Ground state of 26 particles with the Yukawa repulsion exp(−2r)/r in a 3D quartic trap

26 identical classical particles move in 3 dimensions, each with the energy U = ρ⁴/4 at distance ρ from the centre. Each of the 325 pairs adds v = exp(−2r)/r, with r the straight-line distance. Enclose the lowest energy E₀ over all configurations.

Bounds are rounded outwards (lower ones down, upper ones up). Gaps come from the printed bounds.

The tangent in r² at r = 1.57 gives v ≥ 0.084635 − 0.023152r² (rounded outwards). As Σ_pairs r² ≤ 26 Σρ², each particle is left with U − 0.601952ρ² ≥ −0.36235, and E₀ ≥ 18.0.

The best of 600 numerical descents (point group D4), with its particles grouped by ρ, and with distances and energies from the unrounded positions:
particles | ρ | nearest r | ΣU | Σv within
2 | 0.404 | 0.808 | 0.01 | 0.25
24 | 1.22 to 1.26 | 0.87 to 0.92 | 14.08 | 13.69
Pairs between rows add 3.56. The total, verified and rounded up, gives E₀ ≤ 31.59.

Let K(x, x′) = Σ_m K_m(ρ, ρ′) P_m(cos γ), with Legendre polynomials of the angle γ at the centre. If each K_m is a positive semidefinite form in a few functions of ρ, then Σ_ij K, with i = j included, is a sum of squares. Subtracting it and sharing the one-body terms among the pairs gives E₀ ≥ 325 min [v − 2K(x, x′) + W(x) + W(x′)] with W = [U − K(x, x)]/25. With functions adapted to the trial configuration above, a semidefinite program picks K at sampled positions, and the minimum is then bounded rigorously on small cells, and far out by the growth of U. Its dual, the relaxed optimum, is a pair distribution that no configuration need have. The table gives its (uncertified) particle count and mean ρ in zones cut midway between the rows above. Gaps are relative to 26a|v′(a)| = 14.2, with a = 0.875 the median nearest distance.
functions for m = 0, 1, … | relaxed optimum | lower bound | gap | seconds
3 1 1 1 | 1.08 at 0.48, 24.92 at 1.11 | 24.89 | 47% | 4.8
4 2 2 1 1 1 | 0.04 at 0.46, 25.96 at 1.15 | 29.60 | 14% | 5.1
5 3 3 2 2 1 1 1 | 1.05 at 0.07, 24.95 at 1.21 | 31.22 | 2.6% | 6.1
6 4 3 3 3 2 2 1 1 1 | 1.17 at 0.11, 24.83 at 1.23 | 31.42 | 1.2% | 6.9
6 5 4 4 3 3 3 2 2 1 1 1 1 | 1.02 at 0.02, 24.98 at 1.22 | 31.45 | 0.99% | 6.2

A harmonic costs nothing on a thin shell where its own sum vanishes. On the trial's largest row, the unrounded angles give Σ_ij P_m(cos γ) = 0, 0.06, 0, 0.19, 0.02, 0.56, 0.1, 56.58, 102.36, 19.57, 0.15, 10.66 for m = 1 to 12. Of the best kernel's gap of 0.14 (with shares from unrounded values), 12% is the trial's Σ_ij K, led by m = 6 (5%) and m = 4 (5%). Passing from sampled positions to whole cells loses 10%, and the rest is pairs above the minimum.

The number n of particles with ρ < 0.8125 is 2 in the trial and 1.02 in the best kernel's relaxed optimum. Once n is fixed, pairs with two, one or no particles there can have separate minima. For n = 2 a new kernel gives 1 × 0.11227 + 48 × 0.09863 + 276 × 0.09654 ≥ 31.49. One more kernel is made for n = 0 to 1 together and one for n = 3 to 26 together (20 s in all), and each n takes the best bound from any kernel, the earlier ones included:
n | E, at least
0 | 31.80
1 | 31.45
2 | 31.49
3 | 31.61
4 | 31.74
5 to 26 | 31.88
Bounds above 31.59 rule out all but n = 1 and 2 for a ground state. In all, 31.45 ≤ E₀ ≤ 31.59, a gap of 0.99% against the tangent's 96%.